The minimal polynomial of four Pauli strings on two qubits

Each site has a spin ½ with Pauli matrices X, Y, Z, and a string is a product of these. Without writing a matrix, find the lowest eigenvalue E₀ of
  (a) H = X₂ − 3X₁X₂ − 2Z₁Z₂ + 3Y₁Y₂
  (b) H = −2X₂ + 3X₁X₂ − 2Z₁Z₂ + Y₁Y₂
  (c) H = X₂ − 3X₁X₂ + 3Z₁Z₂ + 2Y₁Y₂
  (d) H = 4X₂ − 3X₁X₂ + 3Z₁Z₂ − 4Y₁Y₂

(a) In H², only commuting pairs leave cross terms:
  2(X₂)(−3X₁X₂) = −6X₁
  2(−3X₁X₂)(−2Z₁Z₂) = −12Y₁Y₂
  2(−3X₁X₂)(3Y₁Y₂) = 18Z₁Z₂
  2(−2Z₁Z₂)(3Y₁Y₂) = 12X₁X₂
Multiplying on,
  H² = 23 − 6X₁ − 12Y₁Y₂ + 18Z₁Z₂ + 12X₁X₂
  H³ = −108 + 41X₂ − 153X₁X₂ − 118Z₁Z₂ + 147Y₁Y₂ + 12X₁
  H⁴ = 1177 − 276X₁ − 984Y₁Y₂ + 1116Z₁Z₂ + 984X₁X₂ − 144X₂

Try H⁴ = a + bH + cH² + dH³. Four of the coefficients require
  X₂: b + 41d = −144
  X₁: −6c + 12d = −276
  constant: a + 23c − 108d = 1177
  X₁X₂: −3b + 12c − 153d = 984
The only solution is a = 119, b = −144, c = 46, d = 0, and it fits every string. No lower degree works, so the eigenvalues are exactly the roots of x⁴ − 46x² + 144x − 119 = (x² + 6x − 17)(x² − 6x + 7). The factor x² + 6x − 17 first vanishes at −3 − √26 ≈ −8.10 and x² − 6x + 7 first vanishes at 3 − √2 ≈ 1.59. The lowest root is −3 − √26 ≈ −8.0990.

Dividing out that root leaves q(x) = x³ + (−3 − √26)x² + (−11 + 6√26)x + 21 − 7√26, with q(E₀) = −624 − 120√26, and the projector on the lowest level is
  q(H)/q(E₀) = (1/4)[1 − (√26/26)X₂ + X₁X₂ + (5√26/26)Z₁Z₂ − (5√26/26)Y₁Y₂ − (√26/26)X₁].
Its trace is 4·(1/4) = 1, the number of ground states, and each coefficient in the bracket is that string's mean over them. As a check, ⟨H⟩ = −√26/26 − 3 − 2·(5√26/26) + 3·(−5√26/26) = −3 − √26.

(b) The cross terms are
  2(−2X₂)(3X₁X₂) = −12X₁
  2(3X₁X₂)(−2Z₁Z₂) = 12Y₁Y₂
  2(3X₁X₂)(Y₁Y₂) = −6Z₁Z₂
  2(−2Z₁Z₂)(Y₁Y₂) = 4X₁X₂
Multiplying on,
  H² = 18 − 12X₁ + 12Y₁Y₂ − 6Z₁Z₂ + 4X₁X₂
  H³ = 36 − 72X₂ + 108X₁X₂ − 76Z₁Z₂ + 44Y₁Y₂ − 8X₁
  H⁴ = 664 − 432X₁ + 480Y₁Y₂ − 312Z₁Z₂ + 288X₁X₂ − 96X₂

Try H⁴ = a + bH + cH² + dH³. Four of the coefficients require
  X₂: −2b − 72d = −96
  X₁: −12c − 8d = −432
  constant: a + 18c + 36d = 664
  X₁X₂: 3b + 4c + 108d = 288
The only solution is a = 16, b = 48, c = 36, d = 0, which fits every string and gives x⁴ − 36x² − 48x − 16 = (x² − 6x − 4)(x² + 6x + 4). The factor x² + 6x + 4 first vanishes at −3 − √5 ≈ −5.24 and x² − 6x − 4 first vanishes at 3 − √13 ≈ −0.61. The lowest root is −3 − √5 ≈ −5.2361.

Now q(x) = x³ + (−3 − √5)x² + (−22 + 6√5)x − 12 + 4√5, with q(E₀) = −120 − 56√5, and
  q(H)/q(E₀) = (1/4)[1 + (2√5/5)X₂ − X₁X₂ + (√5/5)Z₁Z₂ + (√5/5)Y₁Y₂ − (2√5/5)X₁].
Its trace is 4·(1/4) = 1. As a check, ⟨H⟩ = −2·(2√5/5) + 3·(−1) − 2·(√5/5) + √5/5 = −3 − √5.

(c) The cross terms are
  2(X₂)(−3X₁X₂) = −6X₁
  2(−3X₁X₂)(3Z₁Z₂) = 18Y₁Y₂
  2(−3X₁X₂)(2Y₁Y₂) = 12Z₁Z₂
  2(3Z₁Z₂)(2Y₁Y₂) = −12X₁X₂
Multiplying on,
  H² = 23 − 6X₁ + 18Y₁Y₂ + 12Z₁Z₂ − 12X₁X₂
  H³ = 108 + 41X₂ − 153X₁X₂ + 147Z₁Z₂ + 118Y₁Y₂ − 12X₁
  H⁴ = 1177 − 276X₁ + 1116Y₁Y₂ + 984Z₁Z₂ − 984X₁X₂ + 144X₂

Try H⁴ = a + bH + cH² + dH³. Four of the coefficients require
  X₂: b + 41d = 144
  X₁: −6c − 12d = −276
  constant: a + 23c + 108d = 1177
  X₁X₂: −3b − 12c − 153d = −984
The only solution is a = 119, b = 144, c = 46, d = 0, which fits every string and gives x⁴ − 46x² − 144x − 119 = (x² − 6x − 17)(x² + 6x + 7). The factor x² + 6x + 7 first vanishes at −3 − √2 ≈ −4.41 and x² − 6x − 17 first vanishes at 3 − √26 ≈ −2.10. The lowest root is −3 − √2 ≈ −4.4142.

Now q(x) = x³ + (−3 − √2)x² + (−35 + 6√2)x − 51 + 17√2, with q(E₀) = −48 − 24√2, and
  q(H)/q(E₀) = (1/4)[1 − (√2/2)X₂ + X₁X₂ − (√2/2)Z₁Z₂ + (√2/2)Y₁Y₂ − (√2/2)X₁].
Its trace is 4·(1/4) = 1. As a check, ⟨H⟩ = −√2/2 − 3 + 3·(−√2/2) + 2·(√2/2) = −3 − √2.

(d) The cross terms are
  2(4X₂)(−3X₁X₂) = −24X₁
  2(−3X₁X₂)(3Z₁Z₂) = 18Y₁Y₂
  2(−3X₁X₂)(−4Y₁Y₂) = −24Z₁Z₂
  2(3Z₁Z₂)(−4Y₁Y₂) = 24X₁X₂
Multiplying on,
  H² = 50 − 24X₁ + 18Y₁Y₂ − 24Z₁Z₂ + 24X₁X₂
  H³ = −216 + 272X₂ − 396X₁X₂ + 300Z₁Z₂ − 344Y₁Y₂ + 96X₁
  H⁴ = 4552 − 2400X₁ + 2952Y₁Y₂ − 3264Z₁Z₂ + 3264X₁X₂ − 1152X₂

Try H⁴ = a + bH + cH² + dH³. Four of the coefficients require
  X₂: 4b + 272d = −1152
  X₁: −24c + 96d = −2400
  constant: a + 50c − 216d = 4552
  X₁X₂: −3b + 24c − 396d = 3264
The only solution is a = −448, b = −288, c = 100, d = 0, which fits every string and gives x⁴ − 100x² + 288x + 448 = (x² + 6x − 56)(x² − 6x − 8). The factor x² + 6x − 56 first vanishes at −3 − √65 ≈ −11.06 and x² − 6x − 8 first vanishes at 3 − √17 ≈ −1.12. The lowest root is −3 − √65 ≈ −11.0623.

Now q(x) = x³ + (−3 − √65)x² + (−26 + 6√65)x − 24 + 8√65, with q(E₀) = −1560 − 168√65, and
  q(H)/q(E₀) = (1/4)[1 − (4√65/65)X₂ + X₁X₂ − (7√65/65)Z₁Z₂ + (7√65/65)Y₁Y₂ − (4√65/65)X₁].
Its trace is 4·(1/4) = 1. As a check, ⟨H⟩ = 4·(−4√65/65) − 3 + 3·(−7√65/65) − 4·(7√65/65) = −3 − √65.